# A lower bound from separate bonds, with squares for the couplings between them: one C–O σ bond and one O–H σ bond of hydroxyacetone

Hydroxyacetone (C₃H₆O₂, SMILES CC(=O)CO, with its heavy atoms numbered from the left). Bond lengths in Å: C4–O5 1.40; O5–H11 0.97. We keep 4 electrons in 4 atom-centred combinations of RHF/6-31G orbitals, and freeze the other 36. They are 1 = sp(O5→H11), 2 = s(H11), 3 = sp(C4→O5), 4 = sp(O5→C4). Only the Coulomb integrals (pp|qq) and the larger exchange integrals (pq|pq) are kept, and the mean field of the others is included in h.

H = Σ h_pq E_pq + ½ Σ (pq|rs) (E_pq E_rs − δ_qr E_ps), where E_pq = a†_p↑ a_q↑ + a†_p↓ a_q↓. It is defined by these rounded integrals, in units of 10 millihartree, with h_pq = h_qp and (pq|rs) = (qp|rs) = (rs|pq). Any others are zero.
h11 = −283, h22 = −164, h33 = −172, h44 = −275, h12 = −46, h13 = −11, h14 = −19, h23 = −11, h24 = −5, h34 = −48
(11|11) = 104, (11|22) = 54, (11|33) = 41, (11|44) = 83, (22|22) = 80, (22|33) = 29, (22|44) = 42, (33|33) = 77, (33|44) = 53, (44|44) = 103
(14|14) = 8

Proved bounds are rounded outwards, the gaps between them come from the printed numbers, and a number after “at most” is rounded up. Means, estimates and other approximate numbers below are rounded one at a time, so a list of them can miss its exact total in the last digit, and one that shows as zero may just be small. The bounds and gains that are used to compare choices come from unrounded coefficients, so a proof with rounded ones can differ from them. Choices that are combined are tuned again together, so their gains do not simply add.

The aim is to bound the lowest energy E of 4 electrons from below, while solving nothing larger than two orbitals. Write E12 for E_pq with p = 1 and q = 2, n1 = E11, T12 = E12 + E21, d1 = n1 (n1 − 1)/2 for double occupation, and |X|² = X†X.

An exchange integral K = (pq|pq) contributes −½ K n_p n_q − 2K S_p·S_q + K P_pq to H, where S_p is the spin in orbital p and P_pq = (E_pq² + E_qp²)/2 moves a pair. Between fragments, count its first term as part of the Coulomb repulsion.

## Choosing the fragments

Keep together pairs of orbitals that form bonds in the Hartree–Fock state, and give each fragment the number of electrons that it has there, rounded:
A: orbitals 1 and 2, joined by h12 = −46, with two electrons
B: orbitals 3 and 4, joined by h34 = −48, with two electrons
Solving each bond in the mean field of the rest gives occupations near m = (1.4, 0.6, 0.8, 1.2). The potential that these put on each orbital from the other fragments is (127.6, 73.6, 74.8, 135.8). Measure each fragment's excess of electrons Q, and each bond's dipole D, from them:
QA = n1 + n2 − 2, QB = n3 + n4 − 2
DA = (n1 − n2)/2 − 0.4, DB = (n3 − n4)/2 + 0.2

Then, with the mean field's double counting as the constant,
H = −222.8 + HA + HB + W − 11 T13 − 19 T14 − 11 T23 − 5 T24 − 16 S1·S4 + 8 P14
HA = −155.4 n1 − 90.4 n2 + 104 d1 + 80 d2 + 54 n1 n2 − 46 T12
HB = −97.2 n3 − 139.2 n4 + 77 d3 + 103 d4 + 53 n3 n4 − 48 T34
W = 47.75 QA QB − 25.5 QA DB + 24.5 QB DA − 25 DA DB

## A trial state

Each bond's lowest singlet comes from a 3 × 3 matrix. With the electrons created in the order of their orbitals, up before down, the fragments' states are close to
φA = 50|20⟩ + 38|↑↓⟩ − 38|↓↑⟩ + 20|02⟩, with ⟨HA⟩ ≈ −276.55 and ⟨DA²⟩ ≈ 0.37
φB = 30|20⟩ + 47|↑↓⟩ − 47|↓↑⟩ + 50|02⟩, with ⟨HB⟩ ≈ −265.58 and ⟨DB²⟩ ≈ 0.39
From the unrounded means, their product Φ has an energy of about −764.94. Mixing in a little of what the couplings do to it, in amounts that are tuned numerically with the whole of H, gives
ψ = (1 + 0.1 DA DB + 0.05 E13 + 0.06 E14 + 0.01 E23 + 0.01 E24 + 0.04 E31 + 0.02 E32 + 0.04 E41 + 0.03 E42) Φ
and summing exactly over its determinants shows that E ≤ −765.58.

## A first bound

Each T lies between −2 and 2, so the hops between fragments contribute at least −92. Each P_pq − 2 S_p·S_q is at least −1, as its two parts act on different occupations, so the exchange contributes at least −8. W has only cross terms, and since 2xy ≥ −x² − y², it becomes a sum of squares once enough of each Q² and D² is added. What is added is subtracted from that fragment's Hamiltonian. The amounts are tuned numerically. A Q² costs nothing so long as the fragment still prefers its own number of electrons, but a D² costs its mean value, so the tuning keeps those small.

Completing squares exactly, with the last Q eliminated, confirms that
W + 57.7 QA² + 56.9 QB² + 17.5 DA² + 17 DB² ≥ 0.
Subtract from each fragment's Hamiltonian all the terms that were added for it to complete squares, and also μQ, with μ = −22, which changes nothing as the Q add up to zero. Its lowest levels with each number of electrons, rounded down, are then these.

| fragment | 0 | 1 | 2 | 3 | 4 |
| --- | --- | --- | --- | --- | --- |
| A | −277.60 | −262.38 | −283.37 | −259.52 | −281.20 |
| B | −272.28 | −253.16 | −272.67 | −246.65 | −265.08 |

Adding the lowest of each gives E ≥ −222.8 − 92 − 8 − 283.37 − 272.67 = −878.84.

The lower bound is at most 113.26 below the upper bound. Evaluating each nonnegative part in ψ shows where that slack lies.

| part | slack |
| --- | --- |
| the bound on the hops | 91.49 |
| the bound on the exchange | 8.00 |
| the quadratic form | 12.60 |
| fragment A, above its lowest level | 0.54 |
| fragment B, above its lowest level | 0.62 |
| rounding of the total and of the rows above | 0.01 |

## What to improve

The couplings lower the energy from Φ to ψ by only about 0.64, as they act at second order, while this bound pays for them at first order. The cure is to use squares whose large part gives zero on Φ.

For the hops, it may help to use each bond's bonding and antibonding orbitals, which are nearly full and nearly empty unless the bond is stretched. Name them after the bond, with a star for antibonding. Before normalizing, simple ones are
A = (4, 3) and A* = (3, −4) on orbitals 1 and 2, with ⟨nA*⟩ ≈ 0.02 in φA
B = (3, 4) and B* = (4, −3) on orbitals 3 and 4, with ⟨nB*⟩ ≈ 0.02 in φB
Between the normalized orbitals, the hops are
−23.8 T(A, B) − 1.4 T(A, B*) − 4.6 T(A*, B) + 6.2 T(A*, B*)

With the best coefficients, better squares would gain this much (computed, not proved).

| better squares for | gain |
| --- | --- |
| the hops as they stand | 17.26 |
| the hops in terms of bonding and antibonding orbitals | 87.04 |
| the exchange | 6.16 |
| the dipoles | 12.77 |

Combined with the exchange and the dipoles, the two ways of treating the hops would gain about 38.57 and 106.67 in all, when tuned together. Treat the hops in terms of bonding and antibonding orbitals, the exchange and the dipoles.

Besides rounding, two things can make a proof fall short: its tuning leaves safety margins, and it doesn't split a coupling between two fragments if either unrounded part would be under a fifth of it.

## Squares for the hops that Pauli's principle blocks

A hop τ T between two nearly full orbitals p and q can hardly act. Summing over spin, |α a_p† − τ a_q†|²/α = τ T_pq + α (2 − n_p) + (τ²/α)(2 − n_q), in which both new terms nearly vanish on Φ. Between two nearly empty orbitals, use |α a_p + τ a_q|²/α in the same way. With α tuned, and rounding up,
−23.8 T(A, B) + 26.3(2 − nA) + 21.54(2 − nB) ≥ 0
6.2 T(A*, B*) + 6.21 nA* + 6.2 nB* ≥ 0

## Squares for the charge transfer

Let [Q > 0] and [Q < 0] project on too many and too few electrons in the fragment of orbital p. Removing an electron from p either starts from Q > 0 or ends at Q < 0, so, summing over spin,
|α a_p [Q > 0] + τ a_q|²/α + |α′ a_p† [Q < 0] − τ a_q†|²/α′ = τ T_pq + α n_p [Q > 0] + (τ²/α) n_q + α′ (2 − n_p) [Q < 0] + (τ²/α′)(2 − n_q).
The terms with α and α′ act only on ionized fragments, whose levels have room to come down. A hop's coefficient can be split into a part τ for each of its ends, to use the room in both fragments. With tuned values, and rounding up,
−1.4 T(A, B*) + 13 nB* [QB > 0] + 0.16 nA + 1.8(2 − nB*) [QB < 0] + 1.09(2 − nA) ≥ 0
−3.4 T(A*, B) + 25 nA* [QA > 0] + 0.47 nB + 5.83(2 − nA*) [QA < 0] + 1.99(2 − nB) ≥ 0
−1.2 T(A*, B) + 1.9 nB [QB > 0] + 0.76 nA* + 8.9(2 − nB) [QB < 0] + 0.17(2 − nA*) ≥ 0

## Squares for the exchange

The spin S_p of one orbital in a bond turns the bond's singlet into its triplet. So does the anti-Hermitian spin current S_pq − S_qp, where S_pq = ½ a_p† σ a_q with σ the Pauli matrices. A combination Y of the two annihilates the singlet if, apart from its sign, the current's coefficient is the covalent amplitude divided by the sum of the ionic ones. Rounding that gives
Y1 = S1 − 0.54(S12 − S21)
Y4 = S4 + 0.59(S34 − S43)

For a spin S_r in another fragment, summing over components, |α Y_p + ½ τ S_r|²/α = τ S_p·S_r + α |Y_p|² + (τ²/4α) S_r², and α can grow until an excited level of p's fragment comes down to its ground state. With tuned values, and rounding up,
−7 S1·S4 + 12|Y1|² + 1.03 S4² ≥ 0
−9 S1·S4 + 14|Y4|² + 1.45 S1² ≥ 0

Removing a pair from orbital p, with b_p = a_p↓ a_p↑, either starts from Q > 0 in its fragment or ends at Q < −1. With brackets for the projectors on these, and e_p = 1 − n_p + d_p for an empty orbital, the squares |α b_p [Q > 0] + τ b_q|²/α + |α′ b_p† [Q < −1] + τ b_q†|²/α′ give, after rounding up,
3 P14 + 11 d1 [QA > 0] + 0.82 d4 + 36 e1 [QA < −1] + 0.25 e4 ≥ 0
5 P14 + 26 d4 [QB > 0] + 0.97 d1 + 25 e4 [QB < −1] + e1 ≥ 0

## Squares for the dispersion

Give half of each product of two dipoles to each of its bonds. The terms of W with a dipole are then Σ D V, where the fields are
VA = 24.5 QB − 12.5 DB
VB = −25.5 QA − 12.5 DA
D doesn't vanish on a bond's state φ, but the anti-Hermitian current E_pq − E_qp excites φ in nearly the same way. So R = D + y (E_pq − E_qp) nearly annihilates it, when y minimizes the length of Rφ:
RA = DA − 0.4(E12 − E21), with ⟨|RA|²⟩ ≈ 0.005 in φA
RB = DB − 0.41(E34 − E43), with ⟨|RB|²⟩ ≈ 0.001 in φB
The current drops out of the cross term of the square w |R + V/2w|² = w |R|² + D V + V²/4w, because it commutes with V. That replaces D V by −V²/4w, a polarization energy, and subtracts w |R|² from the bond's Hamiltonian. So w can grow until that brings one of the bond's other levels down to φ. Tuning all the coefficients together gives w = 30.3 for A and w = 40.2 for B. What is left of W is its terms with two Q, which we call W′.

## The improved bound

Completing squares exactly, with the last Q eliminated, confirms that
W′ − VA²/121.2 − VB²/160.8 + 33.6 QA² + 34.1 QB² + 1.9 DA² + 2.4 DB² ≥ 0.
Subtract from each fragment's Hamiltonian all the terms that were added for it to complete squares, and also μQ, with μ = −17, which changes nothing as the Q add up to zero. Its lowest levels with each number of electrons, rounded down, are then these.

| fragment | 0 | 1 | 2 | 3 | 4 |
| --- | --- | --- | --- | --- | --- |
| A | −277.34 | −278.84 | −280.23 | −279.73 | −273.39 |
| B | −265.82 | −267.62 | −269.30 | −267.80 | −254.87 |

Adding the lowest of each gives E ≥ −222.8 − 280.23 − 269.3 = −772.33.

The lower bound is at most 6.75 below the upper bound. Evaluating each nonnegative part in ψ shows where that slack lies.

| part | slack |
| --- | --- |
| the squares for T(A, B) | 1.00 |
| the squares for T(A, B*) | 0.33 |
| the squares for T(A*, B) | 0.82 |
| the squares for T(A*, B*) | 0.29 |
| the squares for S1·S4 | 1.00 |
| the squares for P14 | 0.80 |
| the square with RA | 0.37 |
| the square with RB | 0.16 |
| the quadratic form | 0.81 |
| fragment A, above its lowest level | 0.64 |
| fragment B, above its lowest level | 0.53 |

## Result

So −772.33 ≤ E ≤ −765.58 is proved for this Hamiltonian. The window is 6.75 wide (about 68 millihartree). Diagonalizing in floating point gives E ≈ −765.72, which isn't part of the proof.

# The same method for one C–O σ bond and one O–H σ bond of hydroxyacetone with its C4–O5 bond stretched to 1.65 Å

Hydroxyacetone (C₃H₆O₂, SMILES CC(=O)CO, with its heavy atoms numbered from the left), with its C4–O5 bond stretched from 1.40 to 1.65 Å. Bond lengths in Å: O5–H11 0.97. We keep 4 electrons in 4 atom-centred combinations of RHF/6-31G orbitals, and freeze the other 36. They are 1 = sp(O5→H11), 2 = s(H11), 3 = sp(C4→O5), 4 = sp(O5→C4). Only the Coulomb integrals (pp|qq) and the larger exchange integrals (pq|pq) are kept, and the mean field of the others is included in h.

H = Σ h_pq E_pq + ½ Σ (pq|rs) (E_pq E_rs − δ_qr E_ps), where E_pq = a†_p↑ a_q↑ + a†_p↓ a_q↓. It is defined by these rounded integrals, in units of 10 millihartree, with h_pq = h_qp and (pq|rs) = (qp|rs) = (rs|pq). Any others are zero.
h11 = −277, h22 = −162, h33 = −154, h44 = −251, h12 = −46, h13 = −8, h14 = −15, h23 = −8, h24 = −2, h34 = −29
(11|11) = 105, (11|22) = 54, (11|33) = 36, (11|44) = 81, (22|22) = 79, (22|33) = 26, (22|44) = 42, (33|33) = 72, (33|44) = 44, (44|44) = 91
(14|14) = 8

The aim is to bound the lowest energy E of 4 electrons from below, while solving nothing larger than two orbitals.

## Choosing the fragments

Keep together pairs of orbitals that form bonds in the Hartree–Fock state, and give each fragment the number of electrons that it has there, rounded:
A: orbitals 1 and 2, joined by h12 = −46, with two electrons
B: orbitals 3 and 4, joined by h34 = −29, with two electrons
Solving each bond in the mean field of the rest gives occupations near m = (1.4, 0.6, 0.8, 1.2). The potential that these put on each orbital from the other fragments is (121.2, 71.2, 66, 133). Measure each fragment's excess of electrons Q, and each bond's dipole D, from them:
QA = n1 + n2 − 2, QB = n3 + n4 − 2
DA = (n1 − n2)/2 − 0.4, DB = (n3 − n4)/2 + 0.2

Then, with the mean field's double counting as the constant,
H = −212.4 + HA + HB + W − 8 T13 − 15 T14 − 8 T23 − 2 T24 − 16 S1·S4 + 8 P14
HA = −155.8 n1 − 90.8 n2 + 105 d1 + 79 d2 + 54 n1 n2 − 46 T12
HB = −88 n3 − 118 n4 + 72 d3 + 91 d4 + 44 n3 n4 − 29 T34
W = 45.25 QA QB − 28.5 QA DB + 22.5 QB DA − 25 DA DB

## A trial state

Each bond's lowest singlet comes from a 3 × 3 matrix. With the electrons created in the order of their orbitals, up before down, the fragments' states are close to
φA = 50|20⟩ + 38|↑↓⟩ − 38|↓↑⟩ + 20|02⟩, with ⟨HA⟩ ≈ −276.99 and ⟨DA²⟩ ≈ 0.37
φB = 28|20⟩ + 50|↑↓⟩ − 50|↓↑⟩ + 48|02⟩, with ⟨HB⟩ ≈ −206.04 and ⟨DB²⟩ ≈ 0.35
From the unrounded means, their product Φ has an energy of about −695.41. Mixing in a little of what the couplings do to it, in amounts that are tuned numerically with the whole of H, gives
ψ = (1 + 0.12 DA DB + 0.04 E13 + 0.07 E14 + 0.01 E23 + 0.04 E31 + 0.03 E32 + 0.05 E41 + 0.04 E42) Φ
and summing exactly over its determinants shows that E ≤ −696.25.

## A first bound

Each T lies between −2 and 2, so the hops between fragments contribute at least −66. Each P_pq − 2 S_p·S_q is at least −1, as its two parts act on different occupations, so the exchange contributes at least −8.

Completing squares exactly, with the last Q eliminated, confirms that
W + 56.9 QA² + 42.6 QB² + 17.8 DA² + 19.3 DB² ≥ 0.
Subtract from each fragment's Hamiltonian all the terms that were added for it to complete squares, and also μQ, with μ = −20, which changes nothing as the Q add up to zero. Its lowest levels with each number of electrons, rounded down, are then these.

| fragment | 0 | 1 | 2 | 3 | 4 |
| --- | --- | --- | --- | --- | --- |
| A | −270.45 | −260.04 | −283.98 | −261.74 | −283.65 |
| B | −211.18 | −202.27 | −213.40 | −196.75 | −204.18 |

Adding the lowest of each gives E ≥ −212.4 − 66 − 8 − 283.98 − 213.4 = −783.78.

The lower bound is at most 87.53 below the upper bound.

| part | slack |
| --- | --- |
| the bound on the hops | 65.26 |
| the bound on the exchange | 8.01 |
| the quadratic form | 12.72 |
| fragment A, above its lowest level | 0.68 |
| fragment B, above its lowest level | 0.86 |

## What to improve

The couplings lower the energy from Φ to ψ by only about 0.84, as they act at second order, while this bound pays for them at first order.

For the hops, it may help to use each bond's bonding and antibonding orbitals, which are nearly full and nearly empty unless the bond is stretched. Before normalizing, simple ones are
A = (4, 3) and A* = (3, −4) on orbitals 1 and 2, with ⟨nA*⟩ ≈ 0.02 in φA
B = (3, 4) and B* = (4, −3) on orbitals 3 and 4, with ⟨nB*⟩ ≈ 0.05 in φB
Between the normalized orbitals, the hops are
−17.28 T(A, B) − 1.04 T(A, B*) − 4.96 T(A*, B) + 5.72 T(A*, B*)

With the best coefficients, better squares would gain this much (computed, not proved).

| better squares for | gain |
| --- | --- |
| the hops as they stand | 13.97 |
| the hops in terms of bonding and antibonding orbitals | 60.12 |
| the exchange | 5.89 |
| the dipoles | 13.02 |

Combined with the exchange and the dipoles, the two ways of treating the hops would gain about 34.59 and 78.88 in all, when tuned together. Treat the hops in terms of bonding and antibonding orbitals, the exchange and the dipoles.

## Squares for the hops that Pauli's principle blocks

With α tuned, and rounding up,
−17.28 T(A, B) + 23.8(2 − nA) + 12.55(2 − nB) ≥ 0
5.72 T(A*, B*) + 6.87 nA* + 4.77 nB* ≥ 0

## Squares for the charge transfer

With tuned values, and rounding up,
−1.04 T(A, B*) + 6.6 nB* [QB > 0] + 0.17 nA + (2 − nB*) [QB < 0] + 1.09(2 − nA) ≥ 0
−2.76 T(A*, B) + 15 nA* [QA > 0] + 0.51 nB + 5.1(2 − nA*) [QA < 0] + 1.5(2 − nB) ≥ 0
−2.2 T(A*, B) + 3.14 nB [QB > 0] + 1.55 nA* + 11(2 − nB) [QB < 0] + 0.44(2 − nA*) ≥ 0

## Squares for the exchange

The spin S_p of one orbital in a bond turns the bond's singlet into its triplet. So does the anti-Hermitian spin current S_pq − S_qp, where S_pq = ½ a_p† σ a_q with σ the Pauli matrices. A combination Y of the two annihilates the singlet if, apart from its sign, the current's coefficient is the covalent amplitude divided by the sum of the ionic ones. Rounding that gives
Y1 = S1 − 0.54(S12 − S21)

With tuned values, and rounding up,
−16 S1·S4 + 24.3|Y1|² + 2.64 S4² ≥ 0

Removing a pair from orbital p, with b_p = a_p↓ a_p↑, either starts from Q > 0 in its fragment or ends at Q < −1. With brackets for the projectors on these, and e_p = 1 − n_p + d_p for an empty orbital, the squares |α b_p [Q > 0] + τ b_q|²/α + |α′ b_p† [Q < −1] + τ b_q†|²/α′ give
8 P14 + 17.8 d1 [QA > 0] + 3.6 d4 + 51 e1 [QA < −1] + 1.26 e4 ≥ 0

## Squares for the dispersion

The terms of W with a dipole are then Σ D V, where the fields are
VA = 22.5 QB − 12.5 DB
VB = −28.5 QA − 12.5 DA
D doesn't vanish on a bond's state φ, but the anti-Hermitian current E_pq − E_qp excites φ in nearly the same way. So R = D + y (E_pq − E_qp) nearly annihilates it, when y minimizes the length of Rφ:
RA = DA − 0.4(E12 − E21), with ⟨|RA|²⟩ ≈ 0.005 in φA
RB = DB − 0.37(E34 − E43), with ⟨|RB|²⟩ ≈ 0.003 in φB
Tuning all the coefficients together gives w = 28.1 for A and w = 34.4 for B.

## The improved bound

Completing squares exactly, with the last Q eliminated, confirms that
W′ − VA²/112.4 − VB²/137.6 + 33.4 QA² + 30.8 QB² + 2.7 DA² + 3 DB² ≥ 0.
Subtract from each fragment's Hamiltonian all the terms that were added for it to complete squares, and also μQ, with μ = −14, which changes nothing as the Q add up to zero. Its lowest levels with each number of electrons, rounded down, are then these.

| fragment | 0 | 1 | 2 | 3 | 4 |
| --- | --- | --- | --- | --- | --- |
| A | −278.39 | −280.17 | −280.55 | −279.85 | −268.71 |
| B | −206.06 | −211.44 | −212.07 | −211.39 | −203.34 |

Adding the lowest of each gives E ≥ −212.4 − 280.55 − 212.07 = −705.02.

The lower bound is at most 8.77 below the upper bound.

| part | slack |
| --- | --- |
| the squares for T(A, B) | 1.04 |
| the squares for T(A, B*) | 0.38 |
| the squares for T(A*, B) | 1.30 |
| the squares for T(A*, B*) | 0.40 |
| the squares for S1·S4 | 1.24 |
| the squares for P14 | 1.20 |
| the square with RA | 0.34 |
| the square with RB | 0.27 |
| the quadratic form | 1.17 |
| fragment A, above its lowest level | 0.75 |
| fragment B, above its lowest level | 0.69 |
| rounding of the total and of the rows above | −0.01 |

## Result

So −705.02 ≤ E ≤ −696.25 is proved for this Hamiltonian. The window is 8.77 wide (about 88 millihartree). Diagonalizing in floating point gives E ≈ −696.41, which isn't part of the proof.

# The same method for one C–O σ bond and one O–H σ bond of hydroxyacetone with its C4–O5 bond stretched to 1.95 Å

Hydroxyacetone (C₃H₆O₂, SMILES CC(=O)CO, with its heavy atoms numbered from the left), with its C4–O5 bond stretched from 1.40 to 1.95 Å. Bond lengths in Å: O5–H11 0.97. We keep 4 electrons in 4 atom-centred combinations of RHF/6-31G orbitals, and freeze the other 36. They are 1 = sp(O5→H11), 2 = s(H11), 3 = sp(C4→O5), 4 = p(O5→C4). Only the Coulomb integrals (pp|qq) and the larger exchange integrals (pq|pq) are kept, and the mean field of the others is included in h.

H = Σ h_pq E_pq + ½ Σ (pq|rs) (E_pq E_rs − δ_qr E_ps), where E_pq = a†_p↑ a_q↑ + a†_p↓ a_q↓. It is defined by these rounded integrals, in units of 10 millihartree, with h_pq = h_qp and (pq|rs) = (qp|rs) = (rs|pq). Any others are zero.
h11 = −268, h22 = −160, h33 = −135, h44 = −232, h12 = −45, h13 = −4, h14 = −10, h23 = −6, h34 = −17
(11|11) = 105, (11|22) = 54, (11|33) = 31, (11|44) = 78, (22|22) = 79, (22|33) = 24, (22|44) = 42, (33|33) = 67, (33|44) = 36, (44|44) = 82
(14|14) = 8

The aim is to bound the lowest energy E of 4 electrons from below, while solving nothing larger than two orbitals.

## Choosing the fragments

Keep together pairs of orbitals that form bonds in the Hartree–Fock state, and give each fragment the number of electrons that it has there, rounded:
A: orbitals 1 and 2, joined by h12 = −45, with two electrons
B: orbitals 3 and 4, joined by h34 = −17, with two electrons
Solving each bond in the mean field of the rest gives occupations near m = (1.4, 0.6, 0.8, 1.2). The potential that these put on each orbital from the other fragments is (113.6, 69.6, 57.8, 128.8). Measure each fragment's excess of electrons Q, and each bond's dipole D, from them:
QA = n1 + n2 − 2, QB = n3 + n4 − 2
DA = (n1 − n2)/2 − 0.4, DB = (n3 − n4)/2 + 0.2

Then, with the mean field's double counting as the constant,
H = −200.8 + HA + HB + W − 4 T13 − 10 T14 − 6 T23 − 16 S1·S4 + 8 P14
HA = −154.4 n1 − 90.4 n2 + 105 d1 + 79 d2 + 54 n1 n2 − 45 T12
HB = −77.2 n3 − 103.2 n4 + 67 d3 + 82 d4 + 36 n3 n4 − 17 T34
W = 42.75 QA QB − 30.5 QA DB + 19.5 QB DA − 25 DA DB

## A trial state

Each bond's lowest singlet comes from a 3 × 3 matrix. With the electrons created in the order of their orbitals, up before down, the fragments' states are close to
φA = 50|20⟩ + 38|↑↓⟩ − 38|↓↑⟩ + 20|02⟩, with ⟨HA⟩ ≈ −272.99 and ⟨DA²⟩ ≈ 0.37
φB = 21|20⟩ + 50|↑↓⟩ − 50|↓↑⟩ + 42|02⟩, with ⟨HB⟩ ≈ −165.74 and ⟨DB²⟩ ≈ 0.27
From the unrounded means, their product Φ has an energy of about −639.52. Mixing in a little of what the couplings do to it, in amounts that are tuned numerically with the whole of H, gives
ψ = (1 + 0.13 DA DB + 0.06 E14 + 0.02 E23 − 0.02 E24 + 0.03 E31 + 0.03 E32 + 0.05 E41 + 0.03 E42) Φ
and summing exactly over its determinants shows that E ≤ −640.17.

## A first bound

Each T lies between −2 and 2, so the hops between fragments contribute at least −40. Each P_pq − 2 S_p·S_q is at least −1, as its two parts act on different occupations, so the exchange contributes at least −8.

Completing squares exactly, with the last Q eliminated, confirms that
W + 56.2 QA² + 32.8 QB² + 17 DA² + 21.6 DB² ≥ 0.
Subtract from each fragment's Hamiltonian all the terms that were added for it to complete squares, and also μQ, with μ = −20, which changes nothing as the Q add up to zero. Its lowest levels with each number of electrons, rounded down, are then these.

| fragment | 0 | 1 | 2 | 3 | 4 |
| --- | --- | --- | --- | --- | --- |
| A | −267.52 | −257.15 | −279.64 | −257.00 | −277.12 |
| B | −172.07 | −168.36 | −172.70 | −160.21 | −159.87 |

Adding the lowest of each gives E ≥ −200.8 − 40 − 8 − 279.64 − 172.7 = −701.14.

The lower bound is at most 60.97 below the upper bound.

| part | slack |
| --- | --- |
| the bound on the hops | 39.51 |
| the bound on the exchange | 8.01 |
| the quadratic form | 11.67 |
| fragment A, above its lowest level | 0.59 |
| fragment B, above its lowest level | 1.19 |

## What to improve

The couplings lower the energy from Φ to ψ by only about 0.65, as they act at second order, while this bound pays for them at first order.

For the hops, it may help to use each bond's bonding and antibonding orbitals, which are nearly full and nearly empty unless the bond is stretched. Before normalizing, simple ones are
A = (4, 3) and A* = (3, −4) on orbitals 1 and 2, with ⟨nA*⟩ ≈ 0.02 in φA
B = (3, 4) and B* = (4, −3) on orbitals 3 and 4, with ⟨nB*⟩ ≈ 0.11 in φB
Between the normalized orbitals, the hops are
−10.48 T(A, B) − 0.64 T(A, B*) − 3.36 T(A*, B) + 5.52 T(A*, B*)

With the best coefficients, better squares would gain this much (computed, not proved).

| better squares for | gain |
| --- | --- |
| the hops as they stand | 13.43 |
| the hops in terms of bonding and antibonding orbitals | 35.73 |
| the exchange | 5.75 |
| the dipoles | 12.03 |

Combined with the exchange and the dipoles, the two ways of treating the hops would gain about 32.36 and 52.60 in all, when tuned together. Treat the hops in terms of bonding and antibonding orbitals, the exchange and the dipoles.

## Squares for the hops that Pauli's principle blocks

With α tuned, and rounding up,
−10.48 T(A, B) + 19(2 − nA) + 5.79(2 − nB) ≥ 0
5.52 T(A*, B*) + 9.04 nA* + 3.38 nB* ≥ 0

## Squares for the charge transfer

With tuned values, and rounding up,
−0.64 T(A, B*) + 3.8 nB* [QB > 0] + 0.11 nA + 0.66(2 − nB*) [QB < 0] + 0.63(2 − nA) ≥ 0
−2.08 T(A*, B) + 10 nA* [QA > 0] + 0.44 nB + 4.5(2 − nA*) [QA < 0] + 0.97(2 − nB) ≥ 0
−1.28 T(A*, B) + 1.6 nB [QB > 0] + 1.03 nA* + 6.2(2 − nB) [QB < 0] + 0.27(2 − nA*) ≥ 0

## Squares for the exchange

The spin S_p of one orbital in a bond turns the bond's singlet into its triplet. So does the anti-Hermitian spin current S_pq − S_qp, where S_pq = ½ a_p† σ a_q with σ the Pauli matrices. A combination Y of the two annihilates the singlet if, apart from its sign, the current's coefficient is the covalent amplitude divided by the sum of the ionic ones. Rounding that gives
Y1 = S1 − 0.54(S12 − S21)

With tuned values, and rounding up,
−16 S1·S4 + 25.4|Y1|² + 2.52 S4² ≥ 0

Removing a pair from orbital p, with b_p = a_p↓ a_p↑, either starts from Q > 0 in its fragment or ends at Q < −1. With brackets for the projectors on these, and e_p = 1 − n_p + d_p for an empty orbital, the squares |α b_p [Q > 0] + τ b_q|²/α + |α′ b_p† [Q < −1] + τ b_q†|²/α′ give
8 P14 + 16.9 d1 [QA > 0] + 3.79 d4 + 45 e1 [QA < −1] + 1.43 e4 ≥ 0

## Squares for the dispersion

The terms of W with a dipole are then Σ D V, where the fields are
VA = 19.5 QB − 12.5 DB
VB = −30.5 QA − 12.5 DA
D doesn't vanish on a bond's state φ, but the anti-Hermitian current E_pq − E_qp excites φ in nearly the same way. So R = D + y (E_pq − E_qp) nearly annihilates it, when y minimizes the length of Rφ:
RA = DA − 0.4(E12 − E21), with ⟨|RA|²⟩ ≈ 0.005 in φA
RB = DB − 0.3(E34 − E43), with ⟨|RB|²⟩ ≈ 0.009 in φB
Tuning all the coefficients together gives w = 26.2 for A and w = 29.8 for B.

## The improved bound

Completing squares exactly, with the last Q eliminated, confirms that
W′ − VA²/104.8 − VB²/119.2 + 36.7 QA² + 26 QB² + 3.2 DA² + 3.4 DB² ≥ 0.
Subtract from each fragment's Hamiltonian all the terms that were added for it to complete squares, and also μQ, with μ = −14, which changes nothing as the Q add up to zero. Its lowest levels with each number of electrons, rounded down, are then these.

| fragment | 0 | 1 | 2 | 3 | 4 |
| --- | --- | --- | --- | --- | --- |
| A | −273.31 | −275.15 | −276.09 | −275.30 | −270.37 |
| B | −162.00 | −171.03 | −171.77 | −171.46 | −167.36 |

Adding the lowest of each gives E ≥ −200.8 − 276.09 − 171.77 = −648.66.

The lower bound is at most 8.49 below the upper bound.

| part | slack |
| --- | --- |
| the squares for T(A, B) | 0.89 |
| the squares for T(A, B*) | 0.25 |
| the squares for T(A*, B) | 1.17 |
| the squares for T(A*, B*) | 0.53 |
| the squares for S1·S4 | 1.32 |
| the squares for P14 | 1.05 |
| the square with RA | 0.29 |
| the square with RB | 0.51 |
| the quadratic form | 1.24 |
| fragment A, above its lowest level | 0.63 |
| fragment B, above its lowest level | 0.60 |
| rounding of the total and of the rows above | 0.01 |

## Result

So −648.66 ≤ E ≤ −640.17 is proved for this Hamiltonian. The window is 8.49 wide (about 85 millihartree). Diagonalizing in floating point gives E ≈ −640.35, which isn't part of the proof.